Certifying the spin gap of a seven-site cluster with 15 bonds in the attractive Hubbard model

The seven sites have one orbital each, and the 15 bonds are 1–2–…–7, 1–3, 1–5, 1–7, 2–5, 2–7, 3–5, 3–6, 4–6 and 4–7. The Hamiltonian is H = −t Σ hᵢⱼ + Σ εᵢnᵢ + U Σ nᵢ↑nᵢ↓, where hᵢⱼ = Σσ (c†ᵢσ cⱼσ + h.c.) hops along a bond. Here t = −1 and U = −2, so energies are in units of |t|. The site energy εᵢ is −1 on sites 3 and 5, and 0 elsewhere.

For five electrons in this finite lattice model, E(S) is the lowest energy with total spin S. Which spin lies lowest, and by how much?

Bounds are rounded outwards (lower ones down, upper ones up, after a tiny safety margin that can shift even round values). Gaps and percentages come from the rounded numbers.

The one-electron levels are −3, −2, −1 (twice), 0, 1 and 4, so five free electrons leave an open shell, with one in the two orbitals at −1.

S | multiplets | free electrons | E(S) ≤ (numerical eigenvector)
1/2 | 490 | −11.00 | −13.561
3/2 | 224 | −10.00 | −11.309
5/2 | 21 | −7.00 | −6.999

The trial states suggest Δ = E(3/2) − E(1/2) ≈ 2.252, but a positive lower bound on Δ needs a lower bound on E(3/2) above −13.561. We minimize ⟨H⟩ over moments for which ⟨A†B⟩ is a positive semidefinite matrix, and verify the dual solution in interval arithmetic. The sector enters as ⟨A†Z⟩ = 0 for Z = Σnᵢ − 5 and the total Sᶻ − S and S⁺, which annihilate a multiplet's top state. Operators that lead to an impossible sector are set to annihilate the state. Moments are averaged over the 16 permutations of the sites that preserve H. Rung 0 draws A and B from 1, cᵢσ, nᵢ, nᵢ↑nᵢ↓, cᵢ↑cᵢ↓ and the spins Sᵢ, and each later rung adds a family, all together with adjoints, spin-rotated images and i ↔ j.

rung | added | moments | seconds | E(1/2) ≥ | E(3/2) ≥ | Δ ≥ | Δ ≤
0 | – | 78 and 78 | 0.2 | −15.001 | −12.001 | 1.560 | 3.692
1 | nᵢ↓cᵢ↑ on the 7 sites | 108 and 108 | 0.2 | −13.775 | −11.409 | 2.152 | 2.466
2 | c†ⱼ↓cᵢ↑cᵢ↓ on the 15 bonds | 269 and 269 | 0.4 | −13.671 | −11.383 | 2.178 | 2.362
3 | nᵢcⱼ↑ on the 15 bonds | 458 and 458 | 0.8 | −13.585 | −11.314 | 2.247 | 2.276
4 | c†ᵢσ cⱼσ′ and cᵢσ cⱼσ′ on the 15 bonds | 586 and 586 | 1.3 | −13.573 | −11.311 | 2.250 | 2.264

Rung 0 is the first to prove Δ > 0, and the last bracket is 0.62% as wide as the expected gap. For the other spins, a certified diagonalization gives E(5/2) ≥ −7.001. So the ground state is a doublet, and these bounds put every other spin at least 2.250 higher. Here the sectors are small enough for verified Cholesky factorizations of H − E. With the numerical eigenvectors they give −13.5612 ≤ E(1/2) ≤ −13.5611 and −11.3094 ≤ E(3/2) ≤ −11.3093, so 2.2517 ≤ Δ ≤ 2.2519. The differences of each rung's two lower bounds, 2.366, 2.288, 2.271 and 2.262 from rung 1 on, are only estimates. At rung 4, a rotation-invariant mixture with only ⟨S²⟩ ≥ 15/4 has 291 moments and gives E(3/2) ≥ −12.504, a loss of 1.193. Keeping Sᶻ = 3/2 but dropping the condition on S⁺ gives −11.311, with no loss at these digits.

Some uncertified moments at rung 4, beside the symmetry-averaged trial states', are:

moment | S = 1/2, optimum | S = 1/2, trial | S = 3/2, optimum | S = 3/2, trial
⟨Sᶻ₁⟩ | 0.118 | 0.119 | 0.248 | 0.248
⟨Sᶻ₃⟩ | 0.011 | 0.011 | 0.234 | 0.234
⟨Sᶻ₇⟩ | 0.004 | 0.003 | 0.040 | 0.040
⟨h₁₂⟩ | −0.120 | −0.118 | −0.575 | −0.575
⟨h₁₃⟩ | −0.601 | −0.603 | −0.584 | −0.585
⟨h₁₇⟩ | −0.425 | −0.424 | −0.502 | −0.502
⟨h₃₅⟩ | −0.995 | −0.993 | −0.163 | −0.162
electrons per orbital at −3.000 | 1.931 | 1.937 | 1.955 | 1.956
electrons per orbital at −2.000 | 1.983 | 1.988 | 1.000 | 1.000
electrons per orbital at −1.000 | 0.505 | 0.502 | 1.000 | 1.000
electrons per orbital at 0.000 | 0.051 | 0.047 | 0.028 | 0.027
electrons per orbital at 1.000 | 0.014 | 0.015 | 0.011 | 0.011

For other values of U the first rungs give these lower bounds on Δ.

U | E(1/2) ≤ | E(3/2) ≤ | difference | rung 1 | rung 2 | rung 3 | rung 4
−8 | −23.663 | −16.491 | 7.172 | 6.662 | 6.801 | 7.136 | 7.152
1 | −9.927 | −9.493 | 0.434 | 0.399 | 0.413 | 0.432 | 0.433
2 | −9.141 | −9.091 | 0.050 | −0.073 | −0.030 | 0.042 | 0.047
4 | −8.647 | −8.548 | 0.099 | −0.197 | −0.126 | 0.055 | 0.076
8 | −8.156 | −8.033 | 0.123 | −0.365 | −0.287 | −0.041 | 0.023
16 | −7.795 | −7.688 | 0.107 | −0.516 | −0.455 | −0.165 | −0.047